Choosing moments to bound the energy of a C₁₂H₁₀ dianion with one square and one pentagon in the Pariser–Parr–Pople model

The neutral parent is C₁₂H₁₀, with the SMILES C=CC(C=C)=C1C=C2C=CC2=C1. Its 12 carbons, numbered in that order, have one π orbital each, and the 13 bonds are 1–2–3–4–5, 6–7–…–12, 3–6, 6–12 and 8–11. The Hamiltonian is H = −t Σ hᵢⱼ + U Σ nᵢ↑nᵢ↓ + Σ Vᵢⱼ(nᵢ − 1)(nⱼ − 1), where hᵢⱼ = Σσ (c†ᵢσ cⱼσ + h.c.) hops along a bond. Here t = 2.4 eV and U = 11.26 eV. The geometry is idealized as flat, with bonds of 1.4 Å, regular rings, radial bonds from the rings and 120° angles in the chains; 1–2–3–6, 6–3–4–5 and 2–3–6–7 are trans. The last sum has each pair of atoms once. At r Å apart, Vᵢⱼ is Ohno's form U/√(1 + (Ur/14.4)²) rounded to 0.01 eV, which at the shortest distances gives 7.59 eV at 1.40 Å, 6.11 eV at 1.98 Å and 5.54 eV at 2.265 Å.

E₀ is the lowest energy of this finite lattice model with 14 π electrons. Which of 10 families of constraints raise a lower bound on it most cheaply?

Bounds are rounded outwards (lower ones down, upper ones up), and in the table of candidates, shares between 1.5% and 2% are rounded down. Unless stated otherwise, gaps and percentages come from the printed numbers.

The Hückel levels are −5.878, −4.683, −2.872, −2.400, −1.925, −0.546, 0.603, 1.332, 2.400, 3.415, 5.161 and 5.393 eV, so 14 free electrons close a shell below a gap of 0.729 eV, at a total of −35.40 eV. With the interaction, the best determinant found, which breaks spin symmetry with |n↑ − n↓| up to 0.51, gives E₀ ≤ −1.992 eV, and a Lanczos vector of spin 0 over 627,264 determinants gives E₀ ≤ −3.464 eV. Their difference, 1.472 eV, serves as the correlation energy.

A ground state makes the matrix ⟨A†B⟩ positive semidefinite for A, B in any list of operators, and has ⟨A†(Σnᵢ − 14)⟩ = 0, so the least ⟨H⟩ under these conditions is a lower bound. The first list has 1, cᵢσ, nᵢ, nᵢ↑nᵢ↓, cᵢ↑cᵢ↓, the spins Sᵢ and their adjoints. Averaging over spin rotations and the symmetry (1↔5, 2↔4, 7↔12, 8↔11, 9↔10) leaves 261 unknown moments, and the bound is −12.011 eV. No state has the optimal moments found. They make atom 7 empty, single and double with probabilities p₀ = 0.000, p₁ = 0.936 and p₂ = 0.064, for which Cauchy–Schwarz limits √(⟨h₆₇⟩² + ⟨h₇₈⟩²) to √(8p₁)(√p₀ + √p₂) = 0.69, yet they have √(1.167² + 1.237²) = 1.70.

At atom 3 the equations of motion are
  [c₃↑, H] = −2.4c₂↑ − 2.4c₄↑ − 2.4c₆↑ + 11.26n₃↓c₃↑ + φc₃↑,
  [n₃↓c₃↑, H] = 11.26n₃↓c₃↑ + φn₃↓c₃↑ − 2.4(n₃↓c₂↑ − S⁻₃c₂↓ + c†₂↓c₃↑c₃↓) − 2.4(n₃↓c₄↑ − S⁻₃c₄↓ + c†₄↓c₃↑c₃↓) − 2.4(n₃↓c₆↑ − S⁻₃c₆↓ + c†₆↓c₃↑c₃↓),
where φ = 7.59(n₂ − 1) + 7.59(n₄ − 1) + 7.59(n₆ − 1) + 5.25(n₁ − 1) + … is the potential of the other atoms.
They suggest some of these 10 candidates, each taken together with adjoints, spin-rotated images and i ↔ j:
- Hubbard operators: nᵢ↓cᵢ↑ on the 12 atoms
- bond hops: c†ᵢσ cⱼσ′ on the 13 bonds
- bond pairs: cᵢσ cⱼσ′ on the 13 bonds
- spin-dressed electrons: Sᶻᵢcⱼ↑ + S⁻ᵢcⱼ↓ on the 13 bonds
- charge-dressed electrons: nᵢcⱼ↑ on the 13 bonds
- spin-3/2 operators: S⁺ᵢcⱼ↓ on the 13 bonds
- spin twists: Sᵢ×Sⱼ on the 13 bonds
- distant spin dressings: Sᶻᵢcₖ↑ + S⁻ᵢcₖ↓ on the 16 pairs i, k two bonds apart
- distant pair dressings: c†ₖ↓cᵢ↑cᵢ↓ on the 16 pairs i, k two bonds apart
- two-site density matrices: ρ ⪰ 0 on the 13 bonds

Each round tries every candidate left. The table gives the share of the remaining gap that it closes, and in brackets the moments that it adds. Of those that close at least 2% and a third of the round's largest share, the best per added moment is kept. A row ends when its family is kept. We stop after six rounds. Figures for sets whose bounds aren't printed use unrounded values.

candidate | round 1 | round 2 | round 3 | round 4 | round 5 | round 6
Hubbard operators | 37% (103) | 23% (81)
bond hops | 63% (371) | 48% (357) | 43% (357)
bond pairs | 25% (165) | 1.9% (151) | 0% (151) | 3% (127) | 1% (127) | 4% (127)
spin-dressed electrons | 0% (305) | 13% (283) | 9% (413) | 22% (385) | 28% (631)
charge-dressed electrons | 22% (304) | 9% (282) | 37% (412) | 26% (384)
spin-3/2 operators | 0% (205) | 0.4% (189) | 0% (189) | 1% (161) | 0.4% (151) | 0.1% (121)
spin twists | 0% (41) | 1% (41) | 0% (41) | 2% (118) | 1% (118) | 0.3% (100)
distant spin dressings | 0% (417) | 1.6% (417) | 5% (540) | 14% (501) | 19% (842) | 17% (1080)
distant pair dressings | 3% (393) | 0.4% (393) | 3% (537) | 5% (531) | 6% (872) | 5% (1148)
two-site density matrices | 34% (22)

round | added | moments | largest block | seconds for the kept set | E₀ ≥ | gap/correlation energy
1 | two-site density matrices | 283 | 14 | 0.3 | −9.086 | 382%
2 | Hubbard operators | 364 | 14 | 0.4 | −7.819 | 296%
3 | bond hops | 721 | 28 | 1.2 | −5.960 | 170%
4 | charge-dressed electrons | 1105 | 28 | 2.6 | −5.314 | 126%
5 | spin-dressed electrons | 1736 | 42 | 7.9 | −4.789 | 90%
6 | distant spin dressings | 2816 | 58 | 22 | −4.566 | 75%

The charge-dressed electrons work together with the Hubbard operators: they raise the bound by 0.526 eV in round 2, but by 1.612 eV in round 3. Once the two-site density matrices are in, the gain from bond pairs falls from 2.140 eV to 0.109 eV. Leaving one family out of the final set multiplies its gap by 1.08 (two-site density matrices), 1.56 (Hubbard operators), 1.87 (bond hops), 1.64 (charge-dressed electrons), 1.35 (spin-dressed electrons) and 1.20 (distant spin dressings).

Here are some uncertified moments of the optima found, beside the symmetry-averaged trial state's. Spin correlations are left out where the energy needn't fix them yet.

moment | round 1 | round 2 | round 6 | trial state
⟨n₁⟩ | 1.351 | 1.342 | 1.335 | 1.375
⟨n₂⟩ | 1.058 | 1.040 | 1.012 | 1.002
⟨n₃⟩ | 1.133 | 1.127 | 1.180 | 1.224
⟨n₆⟩ | 1.116 | 1.086 | 1.077 | 1.114
⟨n₇⟩ | 1.083 | 1.153 | 1.168 | 1.103
⟨n₁↑n₁↓⟩ | 0.389 | 0.383 | 0.382 | 0.420
⟨n₂↑n₂↓⟩ | 0.184 | 0.241 | 0.215 | 0.216
⟨n₃↑n₃↓⟩ | 0.156 | 0.305 | 0.324 | 0.350
⟨n₆↑n₆↓⟩ | 0.148 | 0.252 | 0.252 | 0.276
⟨n₇↑n₇↓⟩ | 0.129 | 0.267 | 0.283 | 0.255
⟨h₁₂⟩ | 1.405 | 1.468 | 1.457 | 1.461
⟨h₂₃⟩ | 1.184 | 1.117 | 1.089 | 1.120
⟨h₃₆⟩ | 0.812 | 0.847 | 0.778 | 0.616
⟨h₆₇⟩ | 1.142 | 1.120 | 1.105 | 1.189
⟨h₇₈⟩ | 1.210 | 1.235 | 1.200 | 1.183
⟨S₁·S₂⟩ | – | – | −0.274 | −0.264
⟨S₂·S₃⟩ | – | – | −0.141 | −0.144
⟨S₃·S₆⟩ | – | – | −0.083 | −0.047
⟨S₆·S₇⟩ | – | – | −0.181 | −0.183

The mean occupations per one-electron orbital, each rounded on its own, are:

level | round 1 | round 2 | round 6 | trial state
−5.878 | 2.000 | 1.997 | 1.989 | 1.987
−4.683 | 1.999 | 1.997 | 1.987 | 1.984
−2.872 | 1.995 | 1.993 | 1.980 | 1.965
−2.400 | 1.998 | 1.993 | 1.964 | 1.965
−1.925 | 1.977 | 1.989 | 1.952 | 1.939
−0.546 | 1.980 | 1.947 | 1.856 | 1.910
0.603 | 1.719 | 1.521 | 1.412 | 1.910
1.332 | 0.266 | 0.460 | 0.646 | 0.126
2.400 | 0.002 | 0.063 | 0.087 | 0.080
3.415 | 0.036 | 0.023 | 0.066 | 0.066
5.161 | 0.017 | 0.008 | 0.025 | 0.029
5.393 | 0.012 | 0.010 | 0.036 | 0.039

With the multipliers checked in interval arithmetic, the families kept give −4.566 ≤ E₀ ≤ −3.464 eV. For the plain Hubbard model on the same graph, in units of t, here is the bracket with the first list and Hubbard operators, and the share of it that one more family closes.

model | Hubbard, U = 1t | Hubbard, U = 2t | Hubbard, U = 4t
E₀ ≤ | −10.853 | −7.362 | −1.308
E₀ ≥ | −11.134 | −8.059 | −2.677
bond hops | 1% | 4% | 6%
bond pairs | 0% | 0% | 0.2%
spin-dressed electrons | 61% | 59% | 58%
charge-dressed electrons | 25% | 23% | 23%
spin-3/2 operators | 0% | 0% | 0%
spin twists | 0% | 0% | 0%
distant spin dressings | 44% | 38% | 35%
distant pair dressings | 16% | 12% | 8%
two-site density matrices | 5% | 8% | 15%